A ladder of bounds on the lowest ¹A₁, ³A₁ and ³B₂ levels of LiH₆⁷⁺ (pentagonal bipyramid, R = 1.5 bohr)

Two electrons move in the continuum around fixed nuclei: H(1) and H(2) are the poles of a pentagonal bipyramid with every edge R, and Li, H(3), H(4), H(5) and H(6) go round its equator, where R = 1.5. In atomic units Ĥ = h₁ + h₂ + 1/r₁₂, with h = −∇²/2 − 1/r_H(1) − 1/r_H(2) − 3/r_Li − 1/r_H(3) − 1/r_H(4) − 1/r_H(5) − 1/r_H(6). Energies omit the nuclear repulsion, 11·1/1.5 + 4·3/1.5 + 1/1.577 + 3·1/2.427 + 2·3/2.427 ≈ 19.676. The point group is C2v, with H(1) at (0.79, 0, −0.28), Li at (0, 0, 0.99), H(3) at (0, 1.21, 0.11) and H(4) at (0, 0.75, −1.32) and the others placed by symmetry. In each of the sectors ¹A₁ (totally symmetric), ³A₁ and ³B₂ (transforming like y), the levels are E₀ ≤ E₁ ≤ …, with each multiplet counted once. Enclose E₀.

Bounds are rounded outwards (lower ones and ρ down, upper ones up). Percentage gaps come from the printed numbers.

The simplest bound unites the centres. With the hydrogen-like g_A = −∇²/2 − 9/r_A, h = (1/9)g_H(1) + (1/9)g_H(2) + (1/3)g_Li + (1/9)g_H(3) + (1/9)g_H(4) + (1/9)g_H(5) + (1/9)g_H(6), so dropping the repulsion and filling each g's shells gives at least −81 for singlets (1s²) and −50.625 for triplets (1s 2s). The states of h below −1.85 are counted by the eigenvalues above 1 of its Birman–Schwinger kernel. Expanding that in 2695 Sturmians, with a bound on the rest, shows that eigenvalue number 28 is at most 0.993, so there are only 27: 12×a₁ + 6×b₂ + 6×b₁ + 3×a₂. Gaussian orbitals |i⟩ approximate those, and 5×a₁ + 2×b₂ + b₁ + a₂ more allow for correlation. Bounds on their residuals prove h ≥ Σ eᵢ|i⟩⟨i| − 1.85(1 − P), where P projects on all 36. These are the main ones used below, with their radius about the centre of charge, their mean inverse distance from each kind of centre (which shows where they sit) and their e:

orbital | √⟨r²⟩ | ⟨1/r_H(1)⟩ | ⟨1/r_Li⟩ | ⟨1/r_H(3)⟩ | ⟨1/r_H(4)⟩ | e
1a₁ | 1.07 | 0.71 | 2.88 | 0.70 | 0.43 | −8.083
2a₁ | 1.11 | 1.05 | 0.93 | 0.76 | 0.77 | −5.915
1b₂ | 1.35 | 0.72 | 0.76 | 0.99 | 0.59 | −5.033
3a₁ | 1.5 | 0.72 | 0.73 | 0.66 | 0.95 | −4.325
4a₁ | 1.7 | 0.67 | 0.70 | 0.82 | 0.51 | −3.903
2b₂ | 1.7 | 0.62 | 0.67 | 0.62 | 0.82 | −3.823
5a₁ | 1.8 | 0.68 | 0.74 | 0.60 | 0.45 | −3.518
3b₂ | 2.1 | 0.52 | 0.62 | 0.62 | 0.61 | −2.849

¹A₁ has 17·18/2 (a₁⊗a₁) + 8·9/2 (b₂⊗b₂) + 7·8/2 (b₁⊗b₁) + 4·5/2 (a₂⊗a₂) = 227 configurations. ³A₁ has 17·16/2 (a₁⊗a₁) + 8·7/2 (b₂⊗b₂) + 7·6/2 (b₁⊗b₁) + 4·3/2 (a₂⊗a₂) = 191 configurations. ³B₂ has 17·8 (a₁⊗b₂) + 7·4 (b₁⊗a₂) = 164 configurations. Without repulsion a configuration has its bare energy, the sum of its e. A state with an electron outside P is only known to lie above −8.083 − 1.85 = −9.933, a ceiling on every bound from these orbitals. Bazley's projection restores part of the repulsion: by Cauchy–Schwarz, 1/r₁₂ is at least the operator that is (Q r₁₂ Q)⁻¹ on a set Q of configurations and 0 elsewhere, so that replacement lowers every level.

Alone in Q, a configuration is lifted by 1/⟨r₁₂⟩, which is less than its true ⟨1/r₁₂⟩, while the others stay at their bare energies. The lowest few are:

sector | configuration | bare | ⟨r₁₂⟩ | bare + 1/⟨r₁₂⟩ | ⟨1/r₁₂⟩
¹A₁ | (1a₁)² | −8.083 − 8.083 = −16.166 | 0.7698 | −14.87 | 1.79
¹A₁ | 1a₁ 2a₁ | −8.083 − 5.915 = −13.998 | 1.491 | −13.33 | 0.934
¹A₁ | 1a₁ 3a₁ | −8.083 − 4.325 = −12.408 | 1.992 | −11.91 | 0.722
¹A₁ | 1a₁ 4a₁ | −8.083 − 3.903 = −11.986 | 1.752 | −11.42 | 0.729
³A₁ | 1a₁ 2a₁ | −8.083 − 5.915 = −13.998 | 1.641 | −13.39 | 0.694
³A₁ | 1a₁ 3a₁ | −8.083 − 4.325 = −12.408 | 2.036 | −11.92 | 0.599
³A₁ | 1a₁ 4a₁ | −8.083 − 3.903 = −11.986 | 1.788 | −11.43 | 0.652
³A₁ | 1a₁ 5a₁ | −8.083 − 3.518 = −11.601 | 1.786 | −11.04 | 0.650
³B₂ | 1a₁ 1b₂ | −8.083 − 5.033 = −13.116 | 1.614 | −12.50 | 0.713
³B₂ | 1a₁ 2b₂ | −8.083 − 3.823 = −11.906 | 1.996 | −11.40 | 0.613
³B₂ | 2a₁ 1b₂ | −5.915 − 5.033 = −10.948 | 1.804 | −10.39 | 0.632
³B₂ | 1a₁ 3b₂ | −8.083 − 2.849 = −10.932 | 2.125 | −10.46 | 0.583

With Q made of all configurations of the lowest orbitals (170 s in all), each sector's first two levels are bounded as follows:

orbitals | size of Q in ¹A₁ | E₀ ≥ | E₁ ≥ | size of Q in ³A₁ | E₀ ≥ | E₁ ≥ | size of Q in ³B₂ | E₀ ≥ | E₁ ≥
1 | 1 | −14.867 | −13.998 | 0 | −13.998 | −12.408 | 0 | −13.116 | −11.906
2 | 3 | −14.832 | −13.269 | 1 | −13.389 | −12.408 | 0 | −13.116 | −11.906
3 | 4 | −14.830 | −13.266 | 1 | −13.389 | −12.408 | 2 | −12.497 | −11.906
4 | 5 | −14.828 | −13.264 | 1 | −13.389 | −12.408 | 2 | −12.497 | −11.906
6 | 12 | −14.806 | −13.220 | 6 | −13.364 | −11.887 | 4 | −12.490 | −11.906
9 | 21 | −14.789 | −13.219 | 12 | −13.359 | −11.886 | 10 | −12.475 | −11.376
13 | 35 | −14.779 | −13.212 | 22 | −13.356 | −11.881 | 26 | −12.462 | −11.360
27 | 126 | −14.761 | −13.196 | 99 | −13.348 | −11.855 | 90 | −12.458 | −11.347
31 | 175 | −14.729 | −13.168 | 144 | −13.342 | −11.840 | 123 | −12.455 | −11.343
36 | 227 | −14.678 | −13.155 | 191 | −13.336 | −11.836 | 164 | −12.449 | −11.331

For a normalized ψ of K symmetrized correlated Gaussians, λ = ⟨Ĥ⟩ is an upper bound and r = (Ĥ − λ)ψ is the residual. If λ < ρ ≤ E₁, then (Ĥ − E₀)(Ĥ − ρ) ≥ 0, which gives Temple's E₀ ≥ λ − ‖r‖²/(ρ − λ). Even with half its kinetic energy, h is certified to stay above −15.1. So with T the electrons' kinetic energy and any s > 0, Ĥ + c ≥ (T + s)/2 for c = 30.2 + s/2. Dividing the product by Ĥ + c discounts the residual's short wavelengths, and gives the weighted bound E₀ ≥ λ − μ(ρ + c)/(ρ − λ) for a certified μ ≥ 2⟨r|(T + s)⁻¹|r⟩. Both norms are rounded up far enough to cover the rounding of λ.

¹A₁ has ρ = −13.155, s = 5 and c = 32.7:

K | λ | ‖r‖² | μ | Temple's bound | weighted bound | seconds
2 | −14.295 | 33.2 | 0.455 | −43.5 | −22.096 | 0.2
4 | −14.467 | 22.6 | 0.150 | −31.7 | −16.702 | 0.4
8 | −14.520 | 14.9 | 0.0538 | −25.5 | −15.291 | 1.1
16 | −14.540 | 8.60 | 0.0137 | −20.75 | −14.734 | 2.7
32 | −14.5455 | 4.05 | 0.00217 | −17.46 | −14.5761 | 7.7
64 | −14.54628 | 1.66 | 0.000300 | −15.74 | −14.55050 | 23
128 | −14.546386 | 0.683 | 3.90×10⁻⁵ | −15.038 | −14.546934 | 89

In the last row ρ − λ = 1.391386, so the weighted bound subtracts 3.90×10⁻⁵·19.545/1.391386 ≤ 0.000548.

³A₁ has ρ = −11.836, s = 10 and c = 35.2:

K | λ | ‖r‖² | μ | Temple's bound | weighted bound | seconds
2 | −13.118 | 25.0 | 0.312 | −32.7 | −18.805 | 0.2
4 | −13.241 | 17.6 | 0.102 | −25.8 | −14.938 | 0.4
8 | −13.286 | 11.6 | 0.0410 | −21.29 | −13.947 | 0.9
16 | −13.304 | 7.46 | 0.0137 | −18.39 | −13.523 | 2.3
32 | −13.3109 | 3.10 | 0.00299 | −15.42 | −13.3583 | 6.8
64 | −13.31217 | 1.59 | 0.000415 | −14.39 | −13.31874 | 23
128 | −13.31233 | 1.03 | 6.66×10⁻⁵ | −14.011 | −13.31339 | 88

In the last row ρ − λ = 1.47633, so the weighted bound subtracts 6.66×10⁻⁵·23.364/1.47633 ≤ 0.00106.

³B₂ has ρ = −11.331, s = 10 and c = 35.2:

K | λ | ‖r‖² | μ | Temple's bound | weighted bound | seconds
2 | −12.191 | 22.8 | 0.331 | −38.8 | −21.378 | 0.2
4 | −12.332 | 16.5 | 0.105 | −28.9 | −14.836 | 0.4
8 | −12.385 | 8.53 | 0.0440 | −20.48 | −13.382 | 1.1
16 | −12.407 | 6.07 | 0.0153 | −18.05 | −12.747 | 3.1
32 | −12.4143 | 3.01 | 0.00367 | −15.20 | −12.4952 | 7.7
64 | −12.4158 | 1.67 | 0.000606 | −13.96 | −12.4292 | 22
128 | −12.41613 | 0.889 | 8.93×10⁻⁵ | −13.236 | −12.41810 | 87

In the last row ρ − λ = 1.08513, so the weighted bound subtracts 8.93×10⁻⁵·23.869/1.08513 ≤ 0.00197.

Here are the lower bounds together. In brackets is each one's gap to the best upper bound, relative to the ionization energy (the ion's ground energy, from a separate trial function, less this level's upper bound: −8.074 + 14.546 = 6.472 for ¹A₁, −8.074 + 13.312 = 5.238 for ³A₁, −8.074 + 12.416 = 4.342 for ³B₂).

method | ¹A₁ | ³A₁ | ³B₂
united centres | −81 (1027%) | −50.625 (712%) | −50.625 (880%)
bare | −16.166 (25%) | −13.998 (13%) | −13.116 (16%)
Bazley, one configuration | −14.867 (5.0%) | −13.389 (1.5%) | −12.497 (1.9%)
Bazley, 36 orbitals | −14.678 (2.0%) | −13.336 (0.45%) | −12.449 (0.76%)
Temple | −15.038 (7.6%) | −14.011 (13%) | −13.236 (19%)
weighted | −14.546934 (0.0085%) | −13.31339 (0.020%) | −12.41810 (0.045%)
E₀ ∈ | [−14.546934, −14.546386] | [−13.31339, −13.31233] | [−12.41810, −12.41613]

³A₁ − ¹A₁ is in [1.232996, 1.234604], and the first row whose bound on ³A₁ proves that order is "bare". ³B₂ − ¹A₁ is in [2.128286, 2.130804], and the first row whose bound on ³B₂ proves that order is "bare". Adding at least 19.675 for the centres puts ¹A₁ above 5.128, at least 12.350 above separated ground-state Li⁺ + H⁺ + H⁺ + H⁺ + H⁺ + H⁺ + H⁺ (at most −(3 − 5/16)² ≤ −7.222, by a screened 1s² trial function). Adding at least 19.675 for the centres puts ³A₁ above 6.361, at least 11.361 above separated ground-state Li²⁺ + H + H⁺ + H⁺ + H⁺ + H⁺ + H⁺ (−9/2 − 1/2 = −5). The lowest triplet is ³A₁, as the same methods give ³B₂ ≥ −12.41810, ³B₁ ≥ −12.237 and ³A₂ ≥ −10.806. The last trial functions have these means, which are not bounds (Σ runs over the electrons, and equivalent centres are averaged):

state | kinetic energy | r₁₂ | 1/r₁₂ | Σ1/r_H(1) | Σ1/r_Li | Σ1/r_H(3) | Σ1/r_H(4)
¹A₁ | 6.622 | 0.970 | 1.409 | 1.505 | 4.962 | 1.427 | 0.913
³A₁ | 6.044 | 1.75 | 0.645 | 1.735 | 3.727 | 1.428 | 1.247
³B₂ | 5.866 | 1.75 | 0.652 | 1.423 | 3.545 | 1.658 | 1.069